# Onsager's bound, improved by the squares of the random-phase approximation: four empty orbitals and one lone pair of CaBe at 6.90 Å

CaBe, with its nuclei 6.90 Å apart along z. We keep 2 electrons in 5 localized RHF/def2-SVP orbitals, and freeze the other 22. Filled in the mean field: 1 = s(Ca). Empty: 2 = pz(Ca), 3 = px(Ca), 4 = py(Ca), 5 = px(Be).

H = Σ h_pq E_pq + ½ Σ (pq|rs) (E_pq E_rs − δ_qr E_ps), where E_pq = a†_p↑ a_q↑ + a†_p↓ a_q↓. It is defined by these rounded integrals, in units of 5 millihartree, with h_pq = h_qp and (pq|rs) = (qp|rs) = (rs|pq). Any others are zero.
h11 = −82, h22 = −60, h33 = −60, h44 = −60, h55 = −12
(11|11) = 43, (11|22) = 43, (11|33) = 44, (11|44) = 44, (11|55) = 15, (22|22) = 48, (22|33) = 42, (22|44) = 42, (22|55) = 16, (33|33) = 49, (33|44) = 43, (33|55) = 15, (44|44) = 49, (44|55) = 15, (55|55) = 73
(12|12) = 10, (13|13) = 10, (14|14) = 10, (23|23) = 3, (24|24) = 3, (34|34) = 3
(55|12) = 3

Proved bounds are rounded outwards, the gaps between them come from the printed numbers, and a number after “at most” is rounded up. Means, estimates and other approximate numbers below are rounded one at a time, so a list of them can miss its exact total in the last digit, and one that shows as zero may just be small. The bounds and gains that are used to compare choices come from unrounded coefficients, so a proof with rounded ones can differ from them. Choices that are combined are tuned again together, so their gains do not simply add.

The aim is to bound the lowest energy E of 2 electrons from below, by writing H as nonnegative operators plus a one-electron operator. Write E12 for E_pq with p = 1 and q = 2, n1 = E11, T12 = E12 + E21 and |A|² = A†A.

## The repulsion as a sum of squares

Measure the densities from their mean-field values: δn1 = n1 − 2, δn2 = n2, δn3 = n3, δn4 = n4 and δn5 = n5. Let X_pq be δn_p for p = q and T_pq for p < q, and W = ½ Σ (pq|rs) X_pq X_rs, summed over p ≤ q and r ≤ s. Then H − W = Σ h_pq E_pq + J − S. Here J is the mean field's Hartree potential less its Hartree energy, and S = ½ Σ (pr|rq) E_pq is the self-interaction:
J = −86 + 86 n1 + 86 n2 + 88 n3 + 88 n4 + 30 n5
S = 36.5 n1 + 32 n2 + 32.5 n3 + 32.5 n4 + 36.5 n5

Completing the square in each X in turn (a Cholesky factorization) writes W as a sum of squares of Hermitian operators, whose weights are all positive: δn1 22, δn2 2.5, δn3 1.6, δn4 0.33, δn5 34, T12 4.9, T13 5.0, T14 5.0, T23 1.5, T24 1.5, T34 1.5. Dropping W, as Onsager did, leaves
H ≥ −86 − 32.5 n1 − 6 n2 − 4.5 n3 − 4.5 n4 − 18.5 n5
A one-electron operator is least when the lowest eigenvectors of its matrix are filled with two electrons each. Its eigenvalues, rounded down, are −32.5, −18.5, −6, −4.5 and −4.5, so E ≥ −86 − 2·32.5 = −151. Here and below, weights and slacks are shown rounded, but the weights' signs and the bounds on the eigenvalues were checked in exact arithmetic.

## A trial state

H is small enough to diagonalize numerically, so we use the ground state and its energy to choose a short trial state, allowing up to seven configurations and 26 determinants in all. For an upper bound, mix these configurations, where |20000⟩ means a†_1↑ a†_1↓ acting on the vacuum, and so on:
φ1 = |20000⟩
φ2 = |00200⟩ + |00020⟩
φ3 = |02000⟩
The determinant |20000⟩ has the energy −2·82 + 43 = −121. By the Slater–Condon rules, the lower triangle of ⟨φi|H + 121|φj⟩ is
φ1: 0
φ2: 20, 106
φ3: 10, 6, 49
Take ψ = 50 φ1 − 8 φ2 − 8 φ3. Then ⟨ψ|H + 121|ψ⟩ = −13312 and ⟨ψ|ψ⟩ = 2692, so E ≤ −121 − 13312/2692 ≤ −125.94.

## Where the slack is

Dropping W treats every X as if it could stay at zero. But in |20000⟩ a transition density T_ia, from an orbital i to an emptier orbital a, has ⟨T_ia²⟩ = n_i − n_a, so the loss should be near ½ Σ (n_i − n_a)(ia|ia) = 10 + 10 + 10 = 30. The bounds are in fact about 25.06 apart, of which ⟨W⟩ in ψ is 21.13, and 3.92 is the one-electron operator's mean in ψ above its minimum. Rounding accounts for the remaining 0.01.

## Squares that nearly vanish on the ground state

The de-excitation E_ia gives zero on the mean-field state, so a square built around it wastes little. With a little T_ia added, w E_ia + c T_ia = (w + c) E_ia + c E_ai has the form of an annihilation operator of the random-phase approximation. For any C = Σ c_pq X_pq and w > 0,
|w E_ia + C|²/w = w E_ai E_ia + ½ (T_ia C + C T_ia) + C²/w + ½ [E_ai − E_ia, C].
The two middle terms come out of W. The commutator is a one-electron operator, by [E_pq, E_rs] = δ_qr E_ps − δ_ps E_rq. The first term has to be paid for by the gap between the two orbitals' levels, which are the coefficients of n_i and n_a in the bound on H above. The operator E_ai E_ia is at most 2, and vanishes if a is empty or i is full, so for any split w = u + v with u, v ≥ 0,
2u (2 − n_i) + 2v n_a − w E_ai E_ia ≥ 0.
Subtracting this from H raises level i by 2u and lowers level a by 2v. For an estimate take C = c T_ia alone. It uses up the term ½ K T_ia² of W, where K = (ia|ia), when c + c²/w = K/2, and its commutator c (n_a − n_i) then gains c for each electron that i has more than a. The levels meet when 2w + 2c reaches their gap Δ, which gives c = KΔ/(2K + 2Δ).

| excitation i → a | K | Δ | c | w | estimated gain |
| --- | --- | --- | --- | --- | --- |
| 1 → 2 | 10 | 26.5 | 3.63 | 9.6 | 7.3 |
| 1 → 3 | 10 | 28 | 3.7 | 10.3 | 7.4 |
| 1 → 4 | 10 | 28 | 3.7 | 10.3 | 7.4 |

Excitations that share an orbital have to share its distance from the Fermi level, so begin with the best set that share none, leaving out any that gains under a tenth as much as the largest. That is 1 → 3 alone, for an estimated gain of 7.4. Once T_ia² is used up, W can stay positive only if its other terms with T_ia go too. So each further X_pq enters C with about (ia|pq)/(1 + 2c/w), less whatever any other squares already take of that coupling. Since all the levels have to fit around one Fermi level, we take w and its split into u and v from a numerical optimization of every coefficient, and then tune them to suit this rule for C.

For 1 → 3 take u = 4 and v = 6.3:
16 − 8 n1 + 12.6 n3 − 10.3 E31E13 ≥ 0
|10.3 E13 + C13|²/10.3 ≥ 0, with C13 = 3.68 T13
½ [E31 − E13, C13] = −3.68 n1 + 3.68 n3

Subtract all these nonnegative operators from H. An exact Cholesky factorization confirms that what remains of W is still a sum of squares. Its terms in the T_ia² are roughly
5.0 T12² + 0.0052 T13² + 5.0 T14²
Dropping it leaves
H ≥ −102 − 20.82 n1 − 6 n2 − 20.78 n3 − 4.5 n4 − 18.5 n5
Its eigenvalues, rounded down, are −20.82, −20.78, −18.5, −6 and −4.5, so E ≥ −102 − 2·20.82 = −143.64.

The lower bound is at most 17.70 below the upper bound. Evaluating each nonnegative part in ψ shows where that slack lies.

| part | slack |
| --- | --- |
| the bound on E31E13 | 1.25 |
| the square for 1 → 3 | 0.38 |
| what remains of W | 14.59 |
| the one-electron part | 1.48 |

## What to add next

- A square for another excitation takes its exchange integral out of W, but competes for the same gaps.
- The bound on E_ai E_ia is loose when both electrons have moved from i to a. Squares of pair operators can put that slack to use. A plain square leaves a loss of K − 2c = K²/(K + Δ), which is roughly twice the pair's true correlation energy, so they should win back about half of that.
- Any sum q of the δn is an integer, so q(q + 1) ≥ 0 and q(q − 1) ≥ 0. Subtracting a multiple of the first spends some of W to lower those orbitals' levels, and of the second to raise them, which can leave more room for u and v.
- A leftover term in T_ia lets the one-electron part mix i and a without paying any repulsion. Centring the squares on another density adds that density's potential, which can cancel the term.

With every coefficient optimized numerically, the inequalities used so far would give about −143.63. The table has a selection of candidates. The last column is how much each candidate would add to that, optimized in the same way (computed, not proved).

| candidate | evidence | gain |
| --- | --- | --- |
| a square for 1 → 2 | what remains of W's T12² term is 6.6 in ψ, and level 2 is now 14.8 above level 1 | 6.70 |
| a square for 1 → 4 | what remains of W's T14² term is 6.6 in ψ, and level 4 is now 16.3 above level 1 | 6.82 |
| pair squares for 1 → 3 | ½ K²/(K + Δ) ≈ 1.32 | 0.90 |
| a downward shift of levels 1 and 3 | now at −20.8 and −20.8 | 0.00 |
| an upward shift of levels 1 and 3 | now at −20.8 and −20.8 | 0.00 |
| new centres | T12 has the coefficient 0.0, and level 2 is now 14.8 above level 1 | 0.01 |

Go through the best candidates in order of gain, keeping each that still adds enough to those already kept, up to three now and two more in a second and last round. What counts as enough is set afresh in each round, from its best gain and the distance to the upper bound. Take a square for 1 → 4 and a square for 1 → 2, for a bound of about −130.76.

After that the others would add: pair squares for 1 → 3, 0.87; a downward shift of levels 1 and 3, 0.02; an upward shift of levels 1 and 3, 0.00; new centres, 0.00.

Take pair squares for 1 → 3 as well, for a bound of about −129.89.

## The improved proof

Start again from Onsager's form of H, with new weights and with operators D in place of the C. The weights are found as before, and the D follow the same rule as the C. With that rule and the rounding, the proof can fall short of the optimized bound.

With the pair operator P_p = a_p↓ a_p↑, the bound on E_ai E_ia still holds after subtracting 2u |P_i†|² + 2v |P_a|². Put in their place 2u |P_i† + t P_a†|² + 2v |P_a + t P_i|², which nearly vanish if −t is near the amplitude for moving the pair from i to a. Since 2 (P_a†P_i + P_i†P_a) = T_ia² − 2 E_ai E_ia + n_a − n_i, 2|P_i|² ≤ n_i and 2|P_a†|² ≤ 2 − n_a, that gives
2u (2 − n_i) + 2v n_a + ½ s (T_ia² + n_a − n_i) + u t² (2 − n_a) + v t² n_i − w E_ai E_ia ≥ 0,
where s = 2 (u + v) t and w = u + v + s. We round u t² and v t² up.

For 1 → 3 take u = 0, v = 6.6 and s = 2.9, so that t ≈ 0.22:
−1.13 n1 + 14.65 n3 + 1.45 T13² − 9.5 E31E13 ≥ 0
|9.5 E13 + D13|²/9.5 ≥ 0, with D13 = 2.75 T13
½ [E31 − E13, D13] = −2.75 n1 + 2.75 n3

For 1 → 4 take u = 0 and v = 7:
14 n4 − 7 E41E14 ≥ 0
|7 E14 + D14|²/7 ≥ 0, with D14 = 3.37 T14
½ [E41 − E14, D14] = −3.37 n1 + 3.37 n4

For 1 → 2 take u = 0 and v = 6.3:
12.6 n2 − 6.3 E21E12 ≥ 0
|6.3 E12 + D12|²/6.3 ≥ 0, with D12 = 3.28 T12 + 1.5 δn5
½ [E21 − E12, D12] = −3.28 n1 + 3.28 n2

Subtract all these nonnegative operators from H. An exact Cholesky factorization confirms that what remains of W is still a sum of squares. Its terms in the T_ia² are roughly
0.012 T12² + 0.0039 T13² + 0.0076 T14²
Dropping it leaves
H ≥ −86 − 21.97 n1 − 21.88 n2 − 21.9 n3 − 21.87 n4 − 18.5 n5
Its eigenvalues, rounded down, are −21.97, −21.9, −21.88, −21.87 and −18.5, so E ≥ −86 − 2·21.97 = −129.94.

The lower bound is at most 4.00 below the upper bound. Evaluating each nonnegative part in ψ shows where that slack lies.

| part | slack |
| --- | --- |
| the bound on E31E13 | 0.05 |
| the square for 1 → 3 | 0.12 |
| the bound on E41E14 | 0.33 |
| the square for 1 → 4 | 0.78 |
| the bound on E21E12 | 0.30 |
| the square for 1 → 2 | 0.90 |
| what remains of W | 1.51 |
| the one-electron part | 0.01 |

## Result

So −129.94 ≤ E ≤ −125.94 is proved for this Hamiltonian. The window is 4.00 wide (about 20 millihartree), against the 4.94 by which the upper bound lies below the mean-field determinant. Diagonalizing in floating point gives E ≈ −125.95, which isn't part of the proof.

# The same method for 3 electrons in 5 orbitals of Li₆⁻ as a regular octahedron with edges of 2.50 Å

Li₆⁻, as a regular octahedron (1 opposite 3, 2 opposite 4) with edges of 2.50 Å. We keep 3 electrons in 5 localized ROHF/6-31G orbitals of the doublet, and freeze the other 16. Filled in the mean field: 1 = sp(Li1) + sp(Li2) + sp(Li3) + sp(Li4) + s(Li6). Half filled: 2 = s(Li1) + py(Li2) − s(Li3) + py(Li4) + py(Li5) + py(Li6). Empty: 3 = p(Li6), 4 = πx*(Li3–Li5), 5 = σ*(Li3–Li6).

H = Σ h_pq E_pq + ½ Σ (pq|rs) (E_pq E_rs − δ_qr E_ps), where E_pq = a†_p↑ a_q↑ + a†_p↓ a_q↓. It is defined by these rounded integrals, in millihartree, with h_pq = h_qp and (pq|rs) = (qp|rs) = (rs|pq). Any others are zero.
h11 = −507, h22 = −377, h33 = −279, h44 = −102, h55 = −62, h13 = −40, h14 = −1, h15 = 41, h23 = 2, h25 = 4, h35 = −56, h45 = −1
(11|11) = 221, (11|22) = 172, (11|33) = 197, (11|44) = 142, (11|55) = 198, (22|22) = 175, (22|33) = 143, (22|44) = 154, (22|55) = 165, (33|33) = 248, (33|44) = 113, (33|55) = 182, (44|44) = 229, (44|55) = 138, (55|55) = 190
(12|12) = 19, (13|13) = 30, (14|14) = 7, (15|15) = 25, (23|23) = 4, (24|24) = 6, (25|25) = 10, (34|34) = 1, (35|35) = 9, (45|45) = 4
(11|13) = 21, (11|14) = 1, (11|15) = −33, (11|23) = −2, (11|25) = −3, (11|35) = −2, (22|13) = 21, (22|15) = −4, (22|23) = 1, (22|25) = −1, (22|35) = 2, (33|12) = 1, (33|13) = −20, (33|14) = 1, (33|15) = −37, (33|23) = −4, (33|25) = −2, (33|35) = 4, (44|12) = −4, (44|13) = 23, (44|14) = −1, (44|15) = 4, (44|23) = 2, (44|25) = −2, (44|35) = 2, (55|12) = −6, (55|13) = 15, (55|14) = 1, (55|15) = −27, (55|23) = −1, (55|25) = −5, (55|35) = 1
(12|13) = −2, (12|15) = −2, (12|23) = 3, (12|25) = 7, (12|35) = −1, (13|15) = 1, (13|23) = 1, (13|25) = −1, (13|35) = −9, (14|24) = −2, (14|34) = 2, (14|45) = 3, (15|23) = 1, (15|25) = −2, (15|35) = 2, (23|25) = 1, (24|45) = −2, (25|35) = −1, (34|45) = 1

The aim is to bound the lowest energy E of 3 electrons from below, by writing H as nonnegative operators plus a one-electron operator.

## The repulsion as a sum of squares

Measure the densities from their mean-field values: δn1 = n1 − 2, δn2 = n2 − 1, δn3 = n3, δn4 = n4 and δn5 = n5. Then H − W = Σ h_pq E_pq + J − S.
J = −873.5 + 614 n1 + 519 n2 + 537 n3 + 438 n4 + 561 n5 + 63 T13 + 2 T14 − 70 T15 − 3 T23 − 7 T25 − 2 T35
S = 151 n1 + 107 n2 + 146 n3 + 123.5 n4 + 119 n5 − 1.5 T12 + 4 T13 − 29.5 T15 − 3 T23 − 5 T25 + 4 T35

Completing the square in each X in turn (a Cholesky factorization) writes W as a sum of squares of Hermitian operators, whose weights are all positive: δn1 111, δn2 21, δn3 35, δn4 46, δn5 4.4, T12 7.3, T13 3.5, T14 3.5, T15 3.2, T23 1.5, T24 2.7, T25 3.1, T34 0.18, T35 1.6, T45 1.1. Dropping W, as Onsager did, leaves
H ≥ −873.5 − 44 n1 + 35 n2 + 112 n3 + 212.5 n4 + 380 n5 + 1.5 T12 + 19 T13 + T14 + 0.5 T15 + 2 T23 + 2 T25 − 62 T35 − T45
Its eigenvalues, rounded down, are −46.5, 34.9, 100.8, 212.4 and 393.6, so E ≥ −873.5 − 2·46.5 + 34.9 = −931.6.

## A trial state

H is small enough to diagonalize numerically, so we use the ground state and its energy to choose a short trial state, allowing up to seven configurations and 26 determinants in all. For an upper bound, mix these configurations, where |2↑000⟩ means a†_1↑ a†_1↓ a†_2↑ acting on the vacuum, and so on:
φ1 = |2↑000⟩
φ2 = |0↑200⟩
φ3 = |0↑002⟩
φ4 = |↑↑↓00⟩ − |↑↓↑00⟩
The determinant |2↑000⟩ has the energy −2·507 − 377 + 221 + 2·172 − 19 = −845. By the Slater–Condon rules, the lower triangle of ⟨φi|H + 845|φj⟩ is
φ1: 0
φ2: 30, 440
φ3: 25, 9, 854
φ4: −5, 45, −2, 347
Take ψ = 50 φ1 − 3 φ2 − φ3 + φ4. Then ⟨ψ|H + 845|ψ⟩ = −7051 and ⟨ψ|ψ⟩ = 2512, so E ≤ −845 − 7051/2512 ≤ −847.8.

## Where the slack is

Dropping W treats every X as if it could stay at zero. But in |2↑000⟩ a transition density T_ia, from an orbital i to an emptier orbital a, has ⟨T_ia²⟩ = n_i − n_a, so the loss should be near ½ Σ (n_i − n_a)(ia|ia) = 0.5·19 + 30 + 7 + 25 + 0.5·4 + 0.5·6 + 0.5·10 = 81.5. The bounds are in fact about 83.8 apart, of which ⟨W⟩ in ψ is 77.8, and 6.0 is the one-electron operator's mean in ψ above its minimum.

## Squares that nearly vanish on the ground state

| excitation i → a | K | Δ | c | w | estimated gain |
| --- | --- | --- | --- | --- | --- |
| 1 → 2 | 19 | 79 | 8 | 32 | 8 |
| 1 → 3 | 30 | 156 | 12.6 | 65 | 25 |
| 1 → 4 | 7 | 256.5 | 3.4 | 125 | 7 |
| 1 → 5 | 25 | 424 | 12 | 200 | 24 |
| 2 → 3 | 4 | 77 | 2 | 37 | 2 |
| 2 → 4 | 6 | 177.5 | 3 | 86 | 3 |
| 2 → 5 | 10 | 345 | 5 | 168 | 5 |

Excitations that share an orbital have to share its distance from the Fermi level, so begin with the best set that share none, leaving out any that gains under a tenth as much as the largest. That is 1 → 3 and 2 → 5, for an estimated gain of 30. Once T_ia² is used up, W can stay positive only if its other terms with T_ia go too. So each further X_pq enters C with about (ia|pq)/(1 + 2c/w), less whatever any other squares already take of that coupling.

For 1 → 3 take u = 33 and v = 12:
132 − 66 n1 + 24 n3 − 45 E31E13 ≥ 0
|45 E13 + C13|²/45 ≥ 0, with C13 = 11.7 T13 + 14 δn1 + 14 δn2 − 13 δn3 + 15 δn4 + 10 δn5 − T12 + T15 + T23 − 0.4 T25 − 6 T35
½ [E31 − E13, C13] = −11.7 n1 + 11.7 n3 − 0.5 T12 + 13.5 T13 + 3 T15 − 0.5 T23 + 0.5 T35

For 2 → 5 take u = 0 and v = 67:
134 n5 − 67 E52E25 ≥ 0
|67 E25 + C25|²/67 ≥ 0, with C25 = 4.6 T25 − 2 δn1 − δn2 − 2 δn3 − 2 δn4 − 4 δn5 + 6 T12 − 0.3 T13 − 2 T15 + T23 − T35
½ [E52 − E25, C25] = −4.6 n2 + 4.6 n5 + T12 + 3 T15 + 0.5 T23 + 1.5 T25 + 0.5 T35

Subtract all these nonnegative operators from H. An exact Cholesky factorization confirms that what remains of W is still a sum of squares. Its terms in the T_ia² are roughly
8.9 T12² + 0.26 T13² + 3.5 T14² + 12 T15² + 2.0 T23² + 3.0 T24² + 0.081 T25²
Dropping it leaves
H ≥ −1005.5 + 33.7 n1 + 39.6 n2 + 76.3 n3 + 212.5 n4 + 241.4 n5 + T12 + 5.5 T13 + T14 − 5.5 T15 + 2 T23 + 0.5 T25 − 63 T35 − T45
Its eigenvalues, rounded down, are 32.8, 39.3, 55.8, 212.4 and 262.9, so E ≥ −1005.5 + 2·32.8 + 39.3 = −900.6.

The lower bound is at most 52.8 below the upper bound.

| part | slack |
| --- | --- |
| the bound on E31E13 | 0.4 |
| the square for 1 → 3 | 3.6 |
| the bound on E52E25 | 0.1 |
| the square for 2 → 5 | 1.0 |
| what remains of W | 45.3 |
| the one-electron part | 2.4 |

## What to add next

With every coefficient optimized numerically, the inequalities used so far would give about −899.2. The table has a selection of candidates. The last column is how much each candidate would add to that, optimized in the same way (computed, not proved).

| candidate | evidence | gain |
| --- | --- | --- |
| a square for 1 → 2 | what remains of W's T12² term is 9 in ψ, and level 2 is now 6 above level 1 | 3.5 |
| a square for 1 → 4 | what remains of W's T14² term is 7 in ψ, and level 4 is now 179 above level 1 | 6.0 |
| a square for 1 → 5 | what remains of W's T15² term is 24 in ψ, and level 5 is now 208 above level 1 | 19.3 |
| a square for 2 → 3 | what remains of W's T23² term is 2 in ψ, and level 3 is now 37 above level 2 | 2.1 |
| a square for 2 → 4 | what remains of W's T24² term is 3 in ψ, and level 4 is now 173 above level 2 | 3.1 |
| pair squares for 1 → 3 | ½ K²/(K + Δ) ≈ 2.4 | 3.0 |
| a downward shift of levels 1 and 3 | now at 34 and 76 | 0.0 |
| an upward shift of levels 1 and 3 | now at 34 and 76 | 0.0 |
| a downward shift of level 2 | now at 40 | 0.0 |
| an upward shift of level 2 | now at 40 | 0.0 |
| new centres | T13 has the coefficient 6, and level 3 is now 43 above level 1 | 1.5 |

Take a square for 1 → 5 and a square for 1 → 4, for a bound of about −874.4.

After that the others would add: a square for 1 → 2, 2.4; a square for 2 → 3, 2.1; a square for 2 → 4, 2.7; pair squares for 1 → 3, 4.8; a downward shift of levels 1 and 3, 0.0; an upward shift of levels 1 and 3, 0.0; a downward shift of level 2, 0.1; an upward shift of level 2, 0.0; new centres, 4.0.

Take pair squares for 1 → 3 as well, for a bound of about −869.6. We also tried new centres on top of that, but the gain was only 1.7.

## The improved proof

Start again from Onsager's form of H, with new weights and with operators D in place of the C.

For 1 → 3 take u = 25, v = 7 and s = 14, so that t ≈ 0.22:
102.4 − 56.6 n1 + 19.8 n3 + 7 T13² − 46 E31E13 ≥ 0
|46 E13 + D13|²/46 ≥ 0, with D13 = 6.8 T13 + 16 δn1 + 16 δn2 − 15 δn3 + 18 δn4 + 12 δn5 − T12 + 0.3 T15 + T23 − 0.6 T25 − 7 T35
½ [E31 − E13, D13] = −6.8 n1 + 6.8 n3 − 0.5 T12 + 15.5 T13 + 3.5 T15 − 0.5 T23 + 0.15 T35

For 2 → 5 take u = 0 and v = 25:
50 n5 − 25 E52E25 ≥ 0
|25 E25 + D25|²/25 ≥ 0, with D25 = 4.2 T25 − 3 δn1 − δn2 − 3 δn3 − δn4 − 4 δn5 + 5 T12 − 0.2 T13 − 0.2 T15 + T23 − T35
½ [E52 − E25, D25] = −4.2 n2 + 4.2 n5 + 0.1 T12 + 2.5 T15 + 0.5 T23 + 1.5 T25 + 0.5 T35

For 1 → 5 take u = 0 and v = 73:
146 n5 − 73 E51E15 ≥ 0
|73 E15 + D15|²/73 ≥ 0, with D15 = 10.7 T15 − 26 δn1 − 3 δn2 − 28 δn3 + 3 δn4 − 21 δn5 − T12 + 0.5 T13 + T23 − 1.3 T25 + 2 T35
½ [E51 − E15, D15] = −10.7 n1 + 10.7 n5 + 0.65 T12 − T13 − 2.5 T15 − 0.5 T25 + 0.25 T35

For 1 → 4 take u = 0 and v = 85:
170 n4 − 85 E41E14 ≥ 0
|85 E14 + D14|²/85 ≥ 0, with D14 = 3.3 T14 + δn1 + δn3 − δn4 + δn5 − 2 T24 + 2 T34 + 3 T45
½ [E41 − E14, D14] = −3.3 n1 + 3.3 n4 + T12 − T13 + T14 − 1.5 T15

Subtract all these nonnegative operators from H. An exact Cholesky factorization confirms that what remains of W is still a sum of squares. Its terms in the T_ia² are roughly
8.5 T12² + 0.19 T13² + 0.072 T14² + 0.23 T15² + 1.9 T23² + 3.0 T24² + 0.063 T25²
Dropping it leaves
H ≥ −975.9 + 33.4 n1 + 39.2 n2 + 85.4 n3 + 39.2 n4 + 169.1 n5 + 0.25 T12 + 5.5 T13 − 1.5 T15 + 2 T23 + T25 − 62.9 T35 − T45
Its eigenvalues, rounded down, are 32.4, 38.8, 39.1, 52.9 and 202.8, so E ≥ −975.9 + 2·32.4 + 38.8 = −872.3.

The lower bound is at most 24.5 below the upper bound.

| part | slack |
| --- | --- |
| the bound on E31E13 | 1.8 |
| the square for 1 → 3 | 1.1 |
| the bound on E52E25 | 0.0 |
| the square for 2 → 5 | 1.7 |
| the bound on E51E15 | 0.1 |
| the square for 1 → 5 | 2.3 |
| the bound on E41E14 | 0.0 |
| the square for 1 → 4 | 0.3 |
| what remains of W | 14.5 |
| the one-electron part | 2.7 |

## Result

So −872.3 ≤ E ≤ −847.8 is proved for this Hamiltonian. The window is 24.5 millihartree wide, against the 2.8 by which the upper bound lies below the mean-field determinant. Diagonalizing in floating point gives E ≈ −848.4, which isn't part of the proof.